The order of the low levels of BeLiH⁶⁺ (line with spacings R and 3R/2, R = 1 bohr)

Two electrons move in the continuum around fixed nuclei: Li, Be and H lie on a line in that order, with spacings R and 3R/2, where R = 1. In atomic units Ĥ = h₁ + h₂ + 1/r₁₂, with h = −∇²/2 − 3/r_Li − 4/r_Be − 1/r_H. Energies omit the nuclear repulsion, 12/1 + 4/1.5 + 3/2.5 ≈ 15.867. The point group is C∞v, of whose rotations about the z axis only multiples of 45° are used to sort the states. Levels are numbered 1¹Σ⁺, 2¹Σ⁺, … in each sector. How much of their order can be proved?

Bounds are rounded outwards (lower ones down, upper ones up). Gaps come from the printed numbers.

The states of h below −2.54 are counted by the eigenvalues above 1 of its Birman–Schwinger kernel. Expanding that in 1518 Sturmians, with a bound on the rest, shows that eigenvalue number 15 is at most 0.958, so there are only 14: 6×σ + 3×π + δ. Gaussian orbitals |i⟩ approximate those, and 3×σ + 2×π more allow for correlation. Bounds on their residuals prove h ≥ Σ eᵢ|i⟩⟨i| − 2.54(1 − P), where P projects on all 21. These are the main ones used below, with their radius about the centre of charge, their mean inverse distance from each kind of centre (which shows where they sit) and their e:

orbital | √⟨r²⟩ | ⟨1/r_Li⟩ | ⟨1/r_Be⟩ | ⟨1/r_H⟩ | e
1σ | 0.476 | 1.16 | 3.82 | 0.64 | −11.797
2σ | 0.903 | 3.02 | 1.37 | 0.44 | −8.491
1π | 1.06 | 0.98 | 1.19 | 0.53 | −5.062
3σ | 1.39 | 0.62 | 1.13 | 1.09 | −4.678
4σ | 1.3 | 1.06 | 1.02 | 0.59 | −3.904
5σ | 1.8 | 0.98 | 0.75 | 0.48 | −3.467

Without repulsion a configuration has its bare energy, the sum of its e. A state with an electron outside P is only known to lie above −11.797 − 2.54 = −14.337, a ceiling on every bound from these orbitals. Bazley's projection restores part of the repulsion: by Cauchy–Schwarz, 1/r₁₂ is at least the operator that is (Q r₁₂ Q)⁻¹ on a set Q of configurations and 0 elsewhere, so that replacement lowers every level. Here Q holds all 441 products, and the true Ĥ in the same space gives upper bounds (15 s). Each gap is relative to the level's distance below the one-electron ion at −11.794.

level | leading configuration (uncertified) | its bare energy | lower | upper | gap
1¹Σ⁺ | (1σ)² 95% | −11.797 − 11.797 = −23.594 | −21.603 | −21.410 | 2.0%
1³Σ⁺ | 1σ 2σ over 99% | −11.797 − 8.491 = −20.288 | −19.294 | −19.275 | 0.25%
2¹Σ⁺ | 1σ 2σ 95% | −11.797 − 8.491 = −20.288 | −18.943 | −18.820 | 1.8%
1³Π | 1σ 1π 98% | −11.797 − 5.062 = −16.859 | −15.882 | −15.851 | 0.76%
1¹Π | 1σ 1π 96% | −11.797 − 5.062 = −16.859 | −15.772 | −15.704 | 1.7%
2³Σ⁺ | 1σ 3σ 98% | −11.797 − 4.678 = −16.475 | −15.642 | −15.616 | 0.68%
3¹Σ⁺ | 1σ 3σ 95% | −11.797 − 4.678 = −16.475 | −15.546 | −15.476 | 1.9%
4¹Σ⁺ | (2σ)² 90% | −8.491 − 8.491 = −16.982 | −15.390 | −15.230 | 4.7%
3³Σ⁺ | 1σ 4σ 88% | −11.797 − 3.904 = −15.701 | −14.915 | −14.863 | 1.7%
5¹Σ⁺ | 1σ 4σ 67% | −11.797 − 3.904 = −15.701 | −14.876 | −14.790 | 2.9%
4³Σ⁺ | 1σ 5σ 88% | −11.797 − 3.467 = −15.264 | −14.627 | −14.582 | 1.6%

The same calculation puts every other level at −14.566 or above, so exactly 5·1 + 1·2 + 4·3 + 1·6 = 25 states lie lower, counting each level's spin and spatial degeneracy. The proved order is 1¹Σ⁺ < 1³Σ⁺ < 2¹Σ⁺ < 1³Π < 1¹Π < 2³Σ⁺ < 3¹Σ⁺ < 4¹Σ⁺ < {3³Σ⁺, 5¹Σ⁺} < 4³Σ⁺, with overlapping enclosures in braces. Repulsion puts 3¹Σ⁺ below 4¹Σ⁺, although 1σ 3σ starts 0.507 above (2σ)².

Separate Temple–Lehmann bounds with correlated Gaussians narrow 1¹Σ⁺ to [−21.4222729, −21.4222253], 1³Σ⁺ to [−19.2767171, −19.2766777], 2¹Σ⁺ to [−18.83045, −18.83024] and 1³Π to [−15.855940, −15.855152].

Where one configuration makes up at least half of both a triplet and a singlet of the same symmetry, the best of these enclosures test Hund's rule. The means are those of the pure configuration in each spin:

configuration | levels | ⟨r₁₂⟩ | ⟨1/r₁₂⟩ | singlet − triplet | lower level
1σ 2σ | 1³Σ⁺, 2¹Σ⁺ | 1.09, 0.931 | 1.02, 1.47 | [0.4462277, 0.4464771] | triplet
1σ 1π | 1³Π, 1¹Π | 1.13, 1.04 | 1.04, 1.25 | [0.083152, 0.151940] | triplet
1σ 3σ | 2³Σ⁺, 3¹Σ⁺ | 1.33, 1.29 | 0.891, 1.07 | [0.070, 0.166] | triplet
1σ 4σ | 3³Σ⁺, 5¹Σ⁺ | 1.34, 1.32 | 0.878, 0.992 | [−0.013, 0.125] | undecided